A wire network of six cells at flux 1/2 per square

· · · 1 ·
· · · 2 ·
· 3 3 4 4
5 3 · 6 ·

Equal digits mark the unit squares of one cell, and thin wires follow the cells' outlines. With f = 1/2 flux quanta per square, bound the lowest eigenvalue λ of (−i d/ds − a)², where a is the vector potential along a wire and junctions are Kirchhoff. In a superconductor, λ sets the Little–Parks shift of Tc.

Bounds are rounded outwards (lower ones down, upper ones up). Percentages come from the printed bounds.

From the picture's lower left corner, the junctions are at A(3, 3), B(4, 3), C(3, 2), D(4, 2), E(1, 1), F(3, 1), G(4, 1), H(1, 0). A ring of length P whose flux is δ from an integer costs at least (2πδ/P)². Share out each wire's kinetic energy among rings:

cells enclosed | wires | P | flux | level | share | share×level ≥
1 | AB AB′ | 4 | 1/2 | π²/16 | 1/4 | 0.154
2 | AB AC BD CD | 4 | 1/2 | π²/16 | 1/4 | 0.154
3 | CE CF EH FH | 8 | 3/2 | π²/64 | 1/2 | 0.077
5 | EH EH′ | 4 | 1/2 | π²/16 | 1/4 | 0.154
6 | FG FG′ | 4 | 1/2 | π²/16 | 1/4 | 0.154
2, 4 | AB AC BD CF DG FG | 8 | 3/2 | π²/64 | 1/2 | 0.077
3, 4 | CD CE DG EH FG FH | 12 | 5/2 | π²/144 | 1/4 | 0.017
3, 4, 5, 6 | CD CE DG EH′ FG′ FH | 16 | 7/2 | π²/256 | 1/4 | 0.009

No wire's shares may exceed 1 in all, and each wire collects share×level from every ring through it. The phase θ is for later.

wire | cells beside it | ℓ | θ = 2πf∫x dy | share used | cost per probability
AB | 1, 2 | 1 | 0 | 1 | 0.154 + 0.154 + 0.077 = 0.385
AB′ | 1 | 3 | −π | 1/4 | 0.154
AC | 2 | 1 | −3π | 3/4 | 0.154 + 0.077 = 0.231
BD | 2 | 1 | −4π | 3/4 | 0.154 + 0.077 = 0.231
CD | 2, 4 | 1 | 0 | 3/4 | 0.154 + 0.017 + 0.009 = 0.180
CE | 3 | 3 | −π | 1 | 0.077 + 0.017 + 0.009 = 0.103
CF | 3, 4 | 1 | −3π | 1 | 0.077 + 0.077 = 0.154
DG | 4 | 3 | −5π | 1 | 0.077 + 0.017 + 0.009 = 0.103
EH | 3, 5 | 1 | −π | 1 | 0.077 + 0.154 + 0.017 = 0.248
EH′ | 5 | 3 | 0 | 1/2 | 0.154 + 0.009 = 0.163
FG | 4, 6 | 1 | 0 | 1 | 0.154 + 0.077 + 0.017 = 0.248
FG′ | 6 | 3 | π | 1/2 | 0.154 + 0.009 = 0.163
FH | 3 | 3 | −2π | 1 | 0.077 + 0.017 + 0.009 = 0.103

The cheapest wire bounds the whole, so λ ≥ 0.103, set by CE, DG and FH. From above, London's trial state has constant modulus. If its phase winds (0, 1, 2, 1, 0, 0) times around the cells, its loop currents 2πj obey Kirchhoff's equations, with lengths as resistances and winding − flux as the source:

4j₁ − j₂ = −1/2
−j₁ + 4j₂ − j₄ = 1 − 1/2
8j₃ − j₄ − j₅ = 2 − 3/2
−j₂ − j₃ + 6j₄ − j₆ = 1 − 1
−j₃ + 4j₅ = −1/2
−j₄ + 4j₆ = −1/2

Thus j ≈ (−0.09971, 0.10116, 0.04895, 0.00437, −0.11276, −0.12391), and Σj×(right side) ≈ 0.24325. Times 4π², over the total length 25, this gives λ ≤ 0.3842. The windings (0, 1, 1, 1, 1, 0) give the next-lowest value, 0.3856.

Solving on each wire gives an exact count. The levels below k² number Σ⌊kℓ/π⌋ plus the negative pivots of the Hermitian matrix with diagonal Σ cot kℓ and off-diagonals −Σexp(iθ)/sin kℓ.

Here every kℓ is below π, so only the pivots count.

k | pivots, A to H | count
0.5006 | 3.72, 3.41, 4.28, 1.77, 1.64, 2.11, 0.074, 0.0051 | 0
0.5007 | 3.72, 3.41, 4.28, 1.76, 1.64, 2.10, 0.071, −0.039 | 1

The count gives 0.25060 ≤ λ ≤ 0.25071. The rings reach 41% of that upper bound, and London's exceeds it by 53%.

The three methods at this and other fields:

flux f | rings' bound, best shares | λ | London's bound | windings
1/12 | 0.0284 | 0.0457 to 0.0458 | 0.0463 | (0, 0, 0, 0, 0, 0)
1/6 | 0.0607 | 0.116 to 0.117 | 0.135 | (0, 0, 1, 0, 0, 0)
1/4 | 0.0485 | 0.138 to 0.139 | 0.165 | (0, 0, 1, 1, 0, 0)
1/3 | 0.0403 | 0.167 to 0.168 | 0.211 | (0, 0, 1, 1, 0, 0)
5/12 | 0.0438 | 0.222 to 0.223 | 0.329 | (1, 0, 1, 1, 0, 0)
1/2 | 0.106 | 0.25060 to 0.25071 | 0.385 | (0, 1, 2, 1, 0, 0)